Is Seidl's plan optimal for three electrons with a softened Coulomb repulsion?

On a continuous line, the unit cells from x = 0 to 9 have constant densities ρ = A 0.15, B 0.25, C 0.4, D 0.45, E 0.5, F 0.45, G 0.4, H 0.25, J 0.15. Pairs at distance d repel with w = 1/√(d² + 6.25). V is the least mean repulsion of any plan, a joint distribution of the 3 positions with density ρ.

Bounds on V are rounded outwards (lower ones down, upper ones up), and percentages come from the printed numbers. Numbers after “at least” are rounded down, and those after “within” up, as is the constant κ.

With ∫xρ = 13.5 and ∫x²ρ = 74.400, the mean d² of a pair is at most (74.400 − 182.25/3) = 13.65, which would need a fixed centre of mass. As w is falling and convex in d², V ≥ 0.672.

The running totals of ρ are 0.15, 0.4, 0.8, 1.25, 1.75, 2.2, 2.6, 2.85, 3. Seidl's plan puts particles where they reach t, t + 1 and t + 2, for t uniform in (0, 1), moving linearly through
t | positions | repulsion, at the unrounded positions
0 | 0, 3.44, 5.56 | 0.705
0.15 | 1, 3.78, 5.89 | 0.755
0.2 | 1.2, 3.89, 6 | 0.763
0.25 | 1.4, 4, 6.13 | 0.769
0.4 | 2, 4.3, 6.5 | 0.789
0.6 | 2.5, 4.7, 7 | 0.789
0.75 | 2.88, 5, 7.6 | 0.769
0.8 | 3, 5.11, 7.8 | 0.763
0.85 | 3.11, 5.22, 8 | 0.755
1 | 3.44, 5.56, 9 | 0.705
Integrating over t gives V ≤ 0.7627149. The plan would be optimal if w were convex in d, but w is concave below d ≈ 1.77. The tangent at d = 3.19 stays under w down to 0, and using it on that stretch makes w convex and gives V ≥ 0.7534956. The two differ because neighbours come within 2.12.

A plan on cell centres becomes a continuous one, with the same distances, when all particles slide together across their cells. This one gives V ≤ 0.7722:
probability | cells | d | repulsion, rounded
0.1 | ADF | 3, 5, 2 | 0.2561 + 0.1789 + 0.3123 = 0.7473
0.05 | ADG | 3, 6, 3 | 0.2561 + 0.1538 + 0.2561 = 0.6660
0.25 | BEG | 3, 5, 2 | 0.2561 + 0.1789 + 0.3123 = 0.7473
0.25 | CEH | 2, 5, 3 | 0.3123 + 0.1789 + 0.2561 = 0.7473
0.1 | CFF | 3, 3, 0 | 0.2561 + 0.2561 + 0.4000 = 0.9122
0.05 | CFJ | 3, 6, 3 | 0.2561 + 0.1538 + 0.2561 = 0.6660
0.1 | DDG | 0, 3, 3 | 0.4000 + 0.2561 + 0.2561 = 0.9122
0.1 | DFJ | 2, 5, 3 | 0.3123 + 0.1789 + 0.2561 = 0.7473

For a lower bound, take any plan and round each coordinate up or down at random, independently and without bias, to a mesh of spacing h. That adds a variance of h²/6 on average, so if w″ ≤ κ the repulsion rises by at most κh²/6 for each pair, or κh²/2 in all. Here w″ peaks at d² = 9.375, and κ = 0.013 suffices. Whatever the plan, each cell's weight goes equally to its ends, giving node occupations m. So for any potential u on the nodes, the rounded plan costs at least the mesh bound, Σmu + min(repulsion − Σu), minimized over all their configurations. For h = 1, with an optimal u rounded:
x = 0, 1, 2, 3, 4, 5, 6, 7, 8, 9: m = 0.075, 0.2, 0.325, 0.425, 0.475, 0.475, 0.425, 0.325, 0.2, 0.075; u = 0, 0.0691, 0.1585, 0.2479, 0.2618, 0.2618, 0.2479, 0.1585, 0.0691, 0
Rounded down, Σmu is 0.59009 and the minimum is 0.16844, with particles at 3, 3 and 6.

Finer meshes, with upper bounds from sliding plans across cells of side h (the best of which stands for V in gap/V), give
h | nodes | mesh bound | κh²/2, rounded up | V ≥ | V ≤ | gap/V | time
1 | 10 | 0.7585 | 0.0065 | 0.7520 | 0.7722 | 2.6% | 0.01 s
1/2 | 19 | 0.7622 | 0.0017 | 0.7605 | 0.7641 | 0.47% | 0.02 s
1/4 | 37 | 0.76229 | 0.00041 | 0.76188 | 0.76293 | 0.14% | 0.02 s
1/8 | 73 | 0.762421 | 0.000102 | 0.762319 | 0.762506 | 0.025% | 0.06 s
1/16 | 145 | 0.762419 | 0.000026 | 0.762393 | 0.762454 | 0.0080% | 0.2 s
1/32 | 289 | 0.7624255 | 0.0000064 | 0.7624191 | 0.7624357 | 0.0022% | 2 s

In the finest mesh plan, particles can coincide, and the centre of mass has variance 0.58, against 0.65 in Seidl's. A particle's mean distance to its nearest neighbour, by its cell, is (uncertified)
cell | A | B | C | D | E | F | G | H | J
Seidl's plan | 3.11 | 2.55 | 2.20 | 2.11 | 2.19 | 2.11 | 2.20 | 2.55 | 3.11
mesh plan | 3.19 | 2.62 | 2.31 | 1.79 | 2.19 | 1.79 | 2.31 | 2.62 | 3.19

The best of these bounds are 0.7624191 ≤ V ≤ 0.7624357, so Seidl's plan is too high by at least 0.036%. Changing the range in w = 1/√(d² + s), and taking the better of the mesh h = 1/16 and the bounds from Seidl's plan:
s | V ≥ | V ≤ | Seidl's plan | which is
1 | 0.9818 | 0.9819 | 0.9819 | optimal, as the tangent at d = 1.28 leaves w unchanged at all its distances
2.25 | 0.9104 | 0.9105 | 0.9105 | optimal, as the tangent at d = 1.91 leaves w unchanged at all its distances
16 | 0.58310 | 0.58313 | 0.58830 | too high by at least 0.88%
56.25 | 0.36296 | 0.36298 | 0.36598 | too high by at least 0.82%